Tsirelson's bound for a Bell operator with 5 + 5 observables

Hermitian operators Aᵢ on one system and Bⱼ on another all square to 1. Let E₀ be the least mean of H over all such operators and all states. Does the bound for numbers ±1 still hold?
  (a) H = A₁(2B₁ + 2B₂ + B₃ + B₄) + A₂(B₁ + B₂ + B₅) + A₃(B₁ − 2B₃) + A₄(B₃ + B₄ − B₅) + A₅(B₃ + B₄ + B₅)
  (b) H = A₁(B₁ + 2B₂ + 2B₃ + 2B₄) + A₂(B₁ + 2B₂ − B₅) + A₃(B₁ − B₃) + A₄(2B₃ + B₄ + B₅) + A₅(B₃ − B₄ − B₅)
  (c) H = A₁(B₁ + B₂ + B₃ + B₄) + A₂(B₁ − B₂ + B₅) + A₃(B₁ + B₃) + A₄(B₃ + B₄ + B₅) + A₅(B₃ − B₄ + B₅)

Bounds are rounded outwards (lower ones down, upper ones up). Percentages come from the rounded numbers as printed.

(a) Write H = Σ AᵢCᵢ. With numbers ±1, the best A's give −Σ|Cᵢ|, and B₁ = 1 loses nothing. The signs of the B's give Σ|Cᵢ| = 14 for +++++, 12 for ++++−, 10 for +++−+, 8 for +++−−, 12 for ++−++, 10 for ++−+−, 12 for ++−−+, 10 for ++−−−, 8 for +−+++, 8 for +−++−, 4 for +−+−+, 4 for +−+−−, 6 for +−−++, 6 for +−−+−, 10 for +−−−+, 10 for +−−−−. So classically H ≥ −14.

For operators, with braces for anticommutators,
  C₁² = 10 + 4{B₁, B₂} + 2{B₁, B₃} + 2{B₁, B₄} + 2{B₂, B₃} + 2{B₂, B₄} + {B₃, B₄}
  C₂² = 3 + {B₁, B₂} + {B₁, B₅} + {B₂, B₅}
  C₃² = 5 − 2{B₁, B₃}
  C₄² = 3 + {B₃, B₄} − {B₃, B₅} − {B₄, B₅}
  C₅² = 3 + {B₃, B₄} + {B₃, B₅} + {B₄, B₅}
Weights are chosen roughly in proportion to 1/√⟨Cᵢ²⟩ at a numerical minimum of ⟨H⟩. The anticommutators cancel or fit into squares: W = 2C₁² + 3C₂² + 5C₃² + 5C₄² + 4C₅² = 81 + 11{B₁, B₂} − 6{B₁, B₃} + 4{B₁, B₄} + 3{B₁, B₅} + 4{B₂, B₃} + 4{B₂, B₄} + 3{B₂, B₅} + 11{B₃, B₄} − {B₃, B₅} − {B₄, B₅} = 146 − [(1/5)(−3B₁ − 3B₂ + B₃ + B₄ + 5B₅)² + (1/245)(33B₁ − 17B₂ + 49B₃ − 56B₄)² + (1/196)(29B₁ − 51B₂ + 28B₄)² + (1/1932)(69B₁ − 83B₂)² + (89/483)B₂²] ≤ 146. As ⟨AᵢCᵢ⟩² ≤ ⟨Cᵢ²⟩, Cauchy–Schwarz gives ⟨H⟩² ≤ (1/2 + 1/3 + 1/5 + 1/5 + 1/4)·146 = 6497/30, and E₀ ≥ −14.7163.

In a singlet, spin components along unit vectors a and b have the mean product −a·b, so an Aᵢ along Cᵢ gives minus its length. With Pauli matrices Z and X, take B₁ = Z, B₂ = (12/13)Z + (5/13)X, B₃ = (5/13)Z + (12/13)X, B₄ = (3/5)Z + (4/5)X, B₅ = Z. Then
  C₁ = (314/65)Z + (162/65)X, of length 2√31210/65
  C₂ = (38/13)Z + (5/13)X, of length √1469/13
  C₃ = (3/13)Z − (24/13)X, of length 3√65/13
  C₄ = −(1/65)Z + (112/65)X, of length √12545/65
  C₅ = (129/65)Z + (112/65)X, of length √29185/65
and ⟨H⟩ ≤ −14.5959, which breaks the classical bound.

Hence −14.7163 ≤ E₀ ≤ −14.5959, a gap of 20% of the trial state's violation of the classical bound (14.5959 − 14 = 0.5959).

(b) The signs of the B's give Σ|Cᵢ| = 14 for +++++, 14 for ++++−, 8 for +++−+, 10 for +++−−, 10 for ++−++, 12 for ++−+−, 8 for ++−−+, 12 for ++−−−, 10 for +−+++, 6 for +−++−, 6 for +−+−+, 4 for +−+−−, 8 for +−−++, 6 for +−−+−, 12 for +−−−+, 12 for +−−−−. So classically H ≥ −14.

For operators,
  C₁² = 13 + 2{B₁, B₂} + 2{B₁, B₃} + 2{B₁, B₄} + 4{B₂, B₃} + 4{B₂, B₄} + 4{B₃, B₄}
  C₂² = 6 + 2{B₁, B₂} − {B₁, B₅} − 2{B₂, B₅}
  C₃² = 2 − {B₁, B₃}
  C₄² = 6 + 2{B₃, B₄} + 2{B₃, B₅} + {B₄, B₅}
  C₅² = 3 − {B₃, B₄} − {B₃, B₅} + {B₄, B₅}
Then W = C₁² + 2C₂² + 6C₃² + 2C₄² + 5C₅² = 64 + 6{B₁, B₂} − 4{B₁, B₃} + 2{B₁, B₄} − 2{B₁, B₅} + 4{B₂, B₃} + 4{B₂, B₄} − 4{B₂, B₅} + 3{B₃, B₄} − {B₃, B₅} + 7{B₄, B₅} = 103 − [(1/4)(4B₁ − 4B₂ + 4B₃ − 3B₄ + B₅)² + (1/3)(3B₁ − 2B₂ + B₄ + B₅)² + (1/51)(17B₂ − 19B₄ + 17B₅)² + (1/12)(−B₄ + 3B₅)² + (13/51)B₄²] ≤ 103. So ⟨H⟩² ≤ (1 + 1/2 + 1/6 + 1/2 + 1/5)·103 = 7313/30, and E₀ ≥ −15.6131.

Take B₁ = Z, B₂ = (4/5)Z + (3/5)X, B₃ = (5/13)Z + (12/13)X, B₄ = X, B₅ = −(4/5)Z + (3/5)X. Then
  C₁ = (219/65)Z + (328/65)X, of length √155545/65
  C₂ = (17/5)Z + (3/5)X, of length √298/5
  C₃ = (8/13)Z − (12/13)X, of length 4√13/13
  C₄ = −(2/65)Z + (224/65)X, of length 2√12545/65
  C₅ = (77/65)Z − (44/65)X, of length 11√65/65
and ⟨H⟩ ≤ −15.4401, which breaks the classical bound.

Hence −15.6131 ≤ E₀ ≤ −15.4401, a gap of 12% of the trial state's violation of the classical bound (15.4401 − 14 = 1.4401).

(c) The signs of the B's give Σ|Cᵢ| = 11 for +++++, 9 for ++++−, 9 for +++−+, 7 for +++−−, 5 for ++−++, 7 for ++−+−, 3 for ++−−+, 5 for ++−−−, 11 for +−+++, 7 for +−++−, 9 for +−+−+, 5 for +−+−−, 5 for +−−++, 5 for +−−+−, 7 for +−−−+, 7 for +−−−−. So classically H ≥ −11.

For operators,
  C₁² = 4 + {B₁, B₂} + {B₁, B₃} + {B₁, B₄} + {B₂, B₃} + {B₂, B₄} + {B₃, B₄}
  C₂² = 3 − {B₁, B₂} + {B₁, B₅} − {B₂, B₅}
  C₃² = 2 + {B₁, B₃}
  C₄² = 3 + {B₃, B₄} + {B₃, B₅} + {B₄, B₅}
  C₅² = 3 − {B₃, B₄} + {B₃, B₅} − {B₄, B₅}
Then W = 2C₁² + 3C₂² + 4C₃² + 3C₄² + 4C₅² = 46 − {B₁, B₂} + 6{B₁, B₃} + 2{B₁, B₄} + 3{B₁, B₅} + 2{B₂, B₃} + 2{B₂, B₄} − 3{B₂, B₅} + {B₃, B₄} + 7{B₃, B₅} − {B₄, B₅} = 86 − [(1/3)(B₁ + 3B₂ − 2B₃ − 2B₄ + 3B₅)² + (1/15)(−4B₁ − 7B₃ + 5B₄ + 9B₅)² + (1/65)(−8B₁ − 4B₃ + 13B₅)² + (2/689)(−50B₁ + 53B₃)² + (19/53)B₁²] ≤ 86. So ⟨H⟩² ≤ (1/2 + 1/3 + 1/4 + 1/3 + 1/4)·86 = 430/3, and E₀ ≥ −11.9722.

Take B₁ = Z, B₂ = X, B₃ = Z, B₄ = (3/5)Z + (4/5)X, B₅ = (4/5)Z − (3/5)X. Then
  C₁ = (13/5)Z + (9/5)X, of length √10
  C₂ = (9/5)Z − (8/5)X, of length √145/5
  C₃ = 2Z, of length 2
  C₄ = (12/5)Z + (1/5)X, of length √145/5
  C₅ = (6/5)Z − (7/5)X, of length √85/5
and ⟨H⟩ ≤ −11.8228, which breaks the classical bound.

Hence −11.9722 ≤ E₀ ≤ −11.8228, a gap of 18% of the trial state's violation of the classical bound (11.8228 − 11 = 0.8228).